An off-centre donor in a parabolic dot and a magnetic field

The confinement has ω_x = 2, ω_y = 2 and ω_z = 2, and B = 1 lies along z. In effective atomic units and without spin, H = ½(p + A)² + 2x² + 2y² + 2(z − 0.5)² − 1/r, with A = (−½y, ½x, 0). Enclose E, the lowest level with L_z = m = −2, in the 3D continuum.

Bounds, including intermediate ones, are rounded outwards (lower ones down, upper ones up), and each ε up to which W ≥ 0 is proved is rounded down. Gaps and percentages come from the printed numbers.

In this sector H = H₀ − 1/r with H₀ = ½p² + 2.125ρ² + 2z² − 2z − 0.5, where ρ² = x² + y². Its transverse frequency is 2.0616. Its spectrum in the sector starts at E₀ = 3·2.0616 + 0.5·2 − 1 ≈ 6.185.

Dropping the harmonic terms leaves the Coulomb level n = 3, so E ≥ −1/18 − 1. By the diamagnetic inequality, 0.185(p + A)² − 1/r ≥ −0.5/0.37. The rest of H is at least 5.0189, so E ≥ 3.6675. The tangent 2.125ρ² ≥ 4.0594 − 1.93875/ρ² turns |m| = 2 into 0.35 and n into 1.35, so dropping the well in z, E ≥ 2.7850. Giving 0.06p² to the attraction puts its level n = 3 at −(1/18)/0.12. Then H₀ − 0.06p² starts at 7.1847·√0.88 − 1 ≥ 5.7398. Together, E ≥ 5.2768. From above, the trial function r² e^(−λr) with nℓ = 3d has ⟨H⟩ = 0.5λ² − (1/3)λ − 0.5 + 29.5/λ², and λ = 2.9 gives E ≤ 6.2461.

To prove E ≥ ε, show that H − ε has no negative eigenvalue. For a share t of the kinetic energy, write H − ε = [t(p² + λ²)/2 − 1/r] + W. The bracket is diagonal in the Sturmians, which are Coulomb functions with the common exponent λ and ⟨1/r⟩ = 1. Its entries are tλn − 1, with n = radial nodes + ℓ + 1, so only the first few are negative. If W ≥ 0, then W ≥ WP(PWP)⁻¹PW for any projector P (Aronszajn), and with P on a few Sturmians that leaves a finite matrix. For one function φ, with w = ⟨s, Wφ⟩ on each Sturmian s, the determinant changes sign, so that one negative eigenvalue is lifted, if ⟨φ, Wφ⟩ + Σw²/(tλn − 1) < 0. Sturmians left out of a table have w = 0.

Take t = 0.0865, λ = 3.5 and ε = 5.337. Then H₀ − 0.04325p² starts at 7.18466·√0.9135 − 1 ≥ 5.86689. That is at least ε + tλ²/2 = 5.8668125, so W ≥ 0. For the single Sturmian φ with nℓ = 3d,
  Wφ = [9.59175/r − 11.962 + 2.125ρ² + 2z² − 2z]φ.
The table has each operator's element between s and φ at λ = 1. By scaling, w is their sum with the weights −11.962/3.5 ≈ −3.4177, 2.125/3.5³ ≈ 0.049563, 2/3.5³ ≈ 0.046647 and −2/3.5² ≈ −0.16327, plus 9.59175 for s = φ.
s (nℓ) | overlap | ρ² | z² | z | w | tλn − 1 | w²/(tλn − 1)
3d | 3 | 36 | 6 | 0 | 1.403 | −0.09175 | −21.45
4d | −√6/2 | −18√6 | −3√6 | 0 | 1.658 | 0.211 | 13.03
4f | 0 | 0 | 0 | 2√6 | −0.7999 | 0.211 | 3.032
5d | 0 | 36√21/7 | 6√21/7 | 0 | 1.351 | 0.51375 | 3.553
5f | 0 | 0 | 0 | −√3 | 0.2828 | 0.51375 | 0.1557
5g | 0 | −30√7/7 | 30√7/7 | 0 | −0.03306 | 0.51375 | 0.0021
6d | 0 | −9√14/7 | −3√14/14 | 0 | −0.2758 | 0.8165 | 0.09316
6g | 0 | 3√70/7 | −3√70/7 | 0 | 0.01046 | 0.8165 | 1.3e-4
The last column and ⟨φ, Wφ⟩ = 1.403 add up to −0.18 < 0. That lifts the bracket's only negative entry, so E ≥ 5.337.

Now P takes all Sturmians with n ≤ N. The upper bound is Rayleigh–Ritz's in the same shells, with its own λ, and both are checked in interval arithmetic.
N | functions | λ | t | lower | upper | gap/binding | seconds, given λ
3 | 1 | 3.5 | 0.087 | 5.332 | 6.25 | 1.1 | 0.01
4 | 3 | 4 | 0.0715 | 5.350 | 5.68 | 0.40 | 0.01
5 | 6 | 5 | 0.0513 | 5.356 | 5.47 | 0.14 | 0.01
7 | 15 | 5 | 0.05093 | 5.3626 | 5.374 | 0.014 | 0.02
9 | 28 | 5 | 0.0509 | 5.363170 | 5.36398 | 9.9e-4 | 0.02
12 | 55 | 6 | 0.03798 | 5.363151 | 5.3632157 | 7.9e-5 | 0.05
16 | 105 | 6 | 0.03798 | 5.36320650 | 5.363207461 | 1.2e-6 | 0.09
22 | 210 | 8 | 0.023 | 5.36320743410 | 5.36320743427 | 2.1e-10 | 0.08
λ and t are only roughly tuned in each row, so a row can do worse than an earlier bound. With E₀ ≈ 6.184658438426, the binding energy obeys 0.82145100415 ≤ E₀ − E ≤ 0.82145100433, and relative gaps use its lower end. The earlier lower bounds fall short of the best upper one by 781% (free atom), 206% (diamagnetic inequality), 314% (tangent), 11% (shared kinetic energy) and 3.2% (one-function projection). For a host like InP (mass 0.08, permittivity 12.5) the energy unit is 13.9 meV, so this level lies about 11.4 meV below E₀ at 9.63 T.

Keeping only the lowest angular momenta, at N = 12 and the same λ, with t searched afresh:
max ℓ | its weight in ψ at N = 22 (uncertified) | lower | upper
2 | 0.8105 | 5.276 | 5.81
3 | 0.1701 | 5.3602 | 5.433
4 | 0.0180 | 5.36304 | 5.3708
5 | 0.0013 | 5.363116 | 5.36380
6 | 7.3e-5 | 5.363142 | 5.363251

At N = 12 and λ = 6, a small t leaves more Sturmians with tλn < 1, and a large t makes W ≥ 0 fail sooner:
t | 1/(tλ) | W ≥ 0 is proved up to ε = | lower
0.004 | 41.7 | 6.0982 | none found
0.009 | 18.5 | 5.9902 | none found
0.02 | 8.33 | 5.7524 | 5.36230
0.03798 | 4.39 | 5.3632 | 5.363151
0.075 | 2.22 | 4.5599 | 4.559

The best Ritz function's moments (uncertified), with the first trial's in brackets, are ⟨1/r⟩ ≈ 0.839 (0.967), ⟨ρ²⟩ ≈ 1.38 (1.43), ⟨z²⟩ ≈ 0.440 (0.238) and ⟨z⟩ ≈ 0.447 (0).

Other levels, bounded the same way:
sector | level | lower | upper | level − E ≥ | ≤
m = 0 | 1 | 1.48396 | 1.48397 | −3.87925 | −3.87923
m = −1 | 1 | 3.60355 | 3.60356 | −1.75966 | −1.75964
m = −3 | 1 | 7.03679 | 7.03681 | 1.67358 | 1.67361

Varying a factor on the confining frequencies:
factor | E₀ | binding at least | at most
0.3 | 1.643 | 0.52633 | 0.52634
0.7 | 4.160 | 0.71202 | 0.71203
1 | 6.185 | 0.82145 | 0.82146
1.4 | 8.933 | 0.93918 | 0.93919